Enclosing the natural occupation numbers of benzoxazole

Benzoxazole, C₇H₅NO, has the SMILES c1ccc2ocnc2c1, whose order numbers its heavy atoms. It is held planar, with these (y, z) in Å: C1 (0.73, −1.76), C2 (−0.67, −1.79), C3 (−1.43, −0.61), C4 (−0.69, 0.57), O5 (−1.15, 1.87), C6 (−0.01, 2.61), N7 (1.11, 1.96), C8 (0.71, 0.62), C9 (1.45, −0.56). Hydrogens lie on the outer bisectors, with C–H = 1.09 Å. Ĥ is the Coulomb Hamiltonian of 8 of its 10 valence π electrons (54 electrons in all are frozen) in 8 orbitals: π₂² π₃² π₄² π₅² of Hartree–Fock (RHF) in 6-31G, and the 4 virtual π combinations closest to the STO-3G space. Its rounded integrals define a finite-basis problem, not the continuum one. Energies are in mEh, with totals counted from E(RHF) = −397.109 Eh. The Fock levels are π₂ −511, π₃ −465 (39% on N7), π₄ −343 (31% on C1), π₅ −330 (26% on C2), π₆ 173 (29% on C6), π₇ 218 (32% on C4), π₈ 274 (28% on N7) and π₉ 444 (19% on C8). Percentages are uncertified weights of orbitals on atoms and, below, of vectors in excitations i → a of the RHF determinant (only the largest are listed).

ψ is the lowest of 1764 ¹A′ states (in Cs), and n₁ ≥ … ≥ n₈ are the eigenvalues of its spin-summed one-electron density matrix. Given sharp floors L under its energy and β under the next level, bound them from the energies E and occupations of trial states φ: configuration interaction truncated by excitation rank. Bounds are rounded outwards. Widths are taken from the printed bounds; other table entries, intermediate steps and diagnostics use unrounded values.

As an exception, sums of occupations come from their rounded bounds. The margin (±) from Weyl's inequality is rounded up.

The second ¹A′ level (36% π₄ → π₆), rounded down, is β = 141. A verified Cholesky factorization of Ĥ − β plus a rank-one term proves that only ψ lies below it (this step needs the whole matrix, and is not timed below). A converged Temple bound gives L ≈ −89.64742. By Eckart, the angle between φ and ψ has sin²θ ≤ (E − L)/(β − L). Half of any orbital's occupation is a probability, sin²α, and no measurement separates two states by more than their angle, so α moves by at most θ. By min–max this holds for each n_k.

CISDT lies 6.1713 above L, so θ ≤ arcsin √(6.1713/230.647) ≈ 0.1644. Its n₅ = 0.0712 has α = 0.1898, so ψ's lies between 2 sin²(0.1898 − θ) and 2 sin²(0.1898 + θ), in [0.001, 0.241]. Its n₄ = 1.9274 has α = 1.3791, so ψ's lies between 2 sin²(1.3791 − θ) and 2 sin²(1.3791 + θ), in [1.757, 1.999]. Weyl's inequality with the trace distance gives only n₅ = 0.0712 ± 0.328, which does not even prove it positive. The last column divides by the uncertified true n₅ = 0.0874.
φ | dimension | ms to find φ | E − L | θ ≤ | true θ (uncertified) | n₄ of φ | of ψ | n₅ of φ | of ψ | width/n₅
RHF | 1 | <0.1 | 89.6 | 0.674 | 0.35 | 2 | [1.222, 2] | 0 | [0, 0.778] | 8.9
CISD | 153 | 1 | 7.32 | 0.180 | 0.081 | 1.9309 | [1.743, 2] | 0.0678 | [0, 0.254] | 2.9
CISDT | 569 | 15 | 6.17 | 0.165 | 0.072 | 1.9274 | [1.757, 1.999] | 0.0712 | [0.001, 0.241] | 2.7
CISDTQ | 1195 | 140 | 0.209 | 0.0302 | 0.010 | 1.9119 | [1.885, 1.935] | 0.0866 | [0.063, 0.113] | 0.57
CISDTQ5 | 1611 | 380 | 0.146 | 0.0252 | 0.0082 | 1.9116 | [1.889, 1.932] | 0.0868 | [0.067, 0.109] | 0.48
CISDTQ56 | 1747 | 410 | 0.00103 | 0.00212 | 0.00057 | 1.9111 | [1.9093, 1.9128] | 0.0874 | [0.0856, 0.0892] | 0.041

With CISDTQ56's θ ≤ 0.00212:
occupation | φ's natural orbital | in φ | α | in ψ
n₁ | 97% π₂ | 1.9706 | 1.4493 | [1.9696, 1.9717]
n₂ | 99% π₃ | 1.9481 | 1.4090 | [1.9467, 1.9495]
n₃ | 84% π₄ | 1.9231 | 1.3734 | [1.9214, 1.9247]
n₄ | 86% π₅ | 1.9111 | 1.3583 | [1.9093, 1.9128]
n₅ | 81% π₆ | 0.0874 | 0.2106 | [0.0856, 0.0892]
n₆ | 84% π₇ | 0.0755 | 0.1955 | [0.0738, 0.0771]
n₇ | 90% π₈ | 0.0549 | 0.1665 | [0.0535, 0.0564]
n₈ | 98% π₉ | 0.0293 | 0.1214 | [0.0283, 0.0304]

The weak occupations, from n₅ on, add up to [0.241, 0.254], while 8 less the others gives [0.241, 0.253]. Between 0.02 and 1.98, a common rule for choosing active orbitals, lie n₁ to n₈, and provably no others. Lowering L by 0.1 would widen n₅ to [0.071, 0.106], by 1 to [0.041, 0.149] and by 10 to [0, 0.327].